¹⁸⁶Pb in the i13/2–p3/2–f5/2–p1/2 shell model with pairing and quadrupole forces

¹⁸⁶Pb is modelled as four neutrons outside an inert ¹⁸²Pb core, in the finite basis of the orbits 0i13/2, 2p3/2, 1f5/2 and 2p1/2 at ε = 0, 0.7, 1 and 1.6 MeV. They interact only through pairing of time-reversed states, with G = 0.07 MeV (so that a J = 0 pair in one orbit gains (j + ½)G), and the force −0.012 MeV·(r₁r₂/b²)² P₂(cos θ₁₂) between distinct nucleons, for oscillator orbitals of length b. Bound the ground-state energy E, the lowest of 1,004 levels.

Bounds are rounded outwards (lower ones down, upper ones up). Gaps come from the printed numbers.

Some diagonal elements of the interaction V, in MeV:
i13/2–i13/2, J = 0, 2, 4, 6, 8, 10, 12: −0.66, −0.14, −0.07, 0.004, 0.07, 0.08, −0.01
i13/2–p3/2, J = 5…8: −0.07, 0.04, 0.07, −0.05
i13/2–f5/2, J = 4…9: −0.10, −0.02, 0.04, 0.07, 0.04, −0.07
p3/2–p3/2, J = 0, 2: −0.24, 0.06
p3/2–f5/2, J = 1…4: −0.07, −0.005, 0.08, −0.02
f5/2–f5/2, J = 0, 2, 4: −0.33, −0.01, 0.06
Between J = 0 pairs in i13/2, p3/2, f5/2, p1/2, V ≈ [−0.66, −0.26, −0.32, −0.19; −0.26, −0.24, −0.20, −0.24; −0.32, −0.20, −0.33, −0.27; −0.19, −0.24, −0.27, −0.07].

Average over all determinants of (i13/2)⁴. Pair counts times means of the unrounded V are 6·0.007 for i13/2–i13/2. With Σε = 0, this centroid gives E ≤ 0.05.

H is the sum over 6 pairs of V + (ε₁ + ε₂)/3, whose lowest eigenvalues are at least −0.896 (J = 0⁺), −0.137 (J = 2⁺), −0.074 (J = 4⁺) and −0.009 (J = 12⁺). So E ≥ 6·(−0.896) ≥ −5.38. By Yang's bound one pair state holds at most 4·24/(2·26) = 24/13 pairs, so filling the multiplets gives E ≥ (24/13)·(−0.896) + (54/13)·(−0.137) ≥ −2.23.

Minimizing ⟨H⟩ over two-body density matrices that obey necessary conditions gives a lower bound. Coupled to good angular momentum, the matrix has 67 entries. D, Q and G require ⟨O†O⟩ ≥ 0 for O = aa, a†a† and a†a, and T1 and T2 require ⟨O†O + OO†⟩ ≥ 0 for a†a†a† and a†a†a, in blocks labelled by the rank and parity of O. Where a row's optimum clearly violates a block not yet imposed, one is named.
conditions | blocks, largest size | E ≥ | gap | violated eigenvalue | time
D | 15, 6 | −5.372 | 304% | G(1⁺): −0.45 | 20 ms
DQ | 30, 6 | −5.372 | 304% | G(1⁺): −0.45 | 30 ms
DG | 35, 9 | −1.394 | 7.7% | T2(7/2⁺): −0.047 | 80 ms
DQG | 50, 9 | −1.394 | 7.7% | T2(7/2⁺): −0.047 | 80 ms
+T1 | 80, 16 | −1.394 | 7.7% | T2(7/2⁺): −0.047 | 0.2 s
+T2 | 115, 50 | −1.311 | 1.5% | – | 1 s
From above, Hartree–Fock (70 ms) gives −0.412, seniority 0 (9 states, 4 ms) gives −1.264 and diagonalization in the better parity sector (534 states, 10 ms) gives −1.291. So −1.311 ≤ E ≤ −1.291 MeV, with the lower bound from the +T2 row, whose own certificate isn't printed. Gaps to that upper bound are shares of 1.341 MeV, the trial state's gain below the centroid.

In the trial state, the DQG certificate's squares make up its gap of 0.103 MeV (D 78%, G 22%). Of its 20 G blocks, this matters most. Listed, from unrounded values, are the lowest eigenvalue at the DQ optimum, the MeV lost if the block is dropped, its squares' value in the trial state, and the main transitions in its leading square.
block | eigenvalue | loss | value | transitions
(3⁺) | −0.45 | 0.011 | 0.01 | 99% i13/2→i13/2

The orbits' occupations (uncertified), and the number of pairs in the fullest J = 0 state, with I the total spin:
optimum | i13/2 | p3/2 | f5/2 | p1/2 | pairs | ⟨I²⟩
DQ | 3.13 | 0.36 | 0.40 | 0.12 | 6.00 | −314.5
DQG | 3.77 | 0.11 | 0.10 | 0.02 | 1.71 | 0.0
+T1 | 3.77 | 0.11 | 0.10 | 0.02 | 1.71 | 0.0
+T2 | 3.76 | 0.12 | 0.10 | 0.02 | 1.69 | 0.1
Hartree–Fock | 4.00 | 0 | 0 | 0 | 0.29 | 24.0
seniority 0 | 3.78 | 0.11 | 0.10 | 0.02 | 1.74 | 0
diagonalization | 3.77 | 0.11 | 0.10 | 0.02 | 1.71 | 0

Neighbouring nuclei, with the same H, have these two lower bounds and upper bound:
nucleus | DQG | +T2 | E ≤
¹⁸⁴Pb | −0.77 | −0.77 | −0.76
¹⁸⁵Pb | −1.10 | −1.08 | −0.63
¹⁸⁶Pb | −1.40 | −1.32 | −1.29
¹⁸⁷Pb | −1.67 | −1.48 | −1.02
¹⁸⁸Pb | −1.90 | −1.59 | −1.56
Removing a neutron from ¹⁸⁶Pb changes E by 0.21 to 0.69 MeV. E(¹⁸⁵Pb) + E(¹⁸⁷Pb) − 2E(¹⁸⁶Pb) is between 0.02 and 0.99, so ¹⁸⁶Pb lies below its neighbours' mean.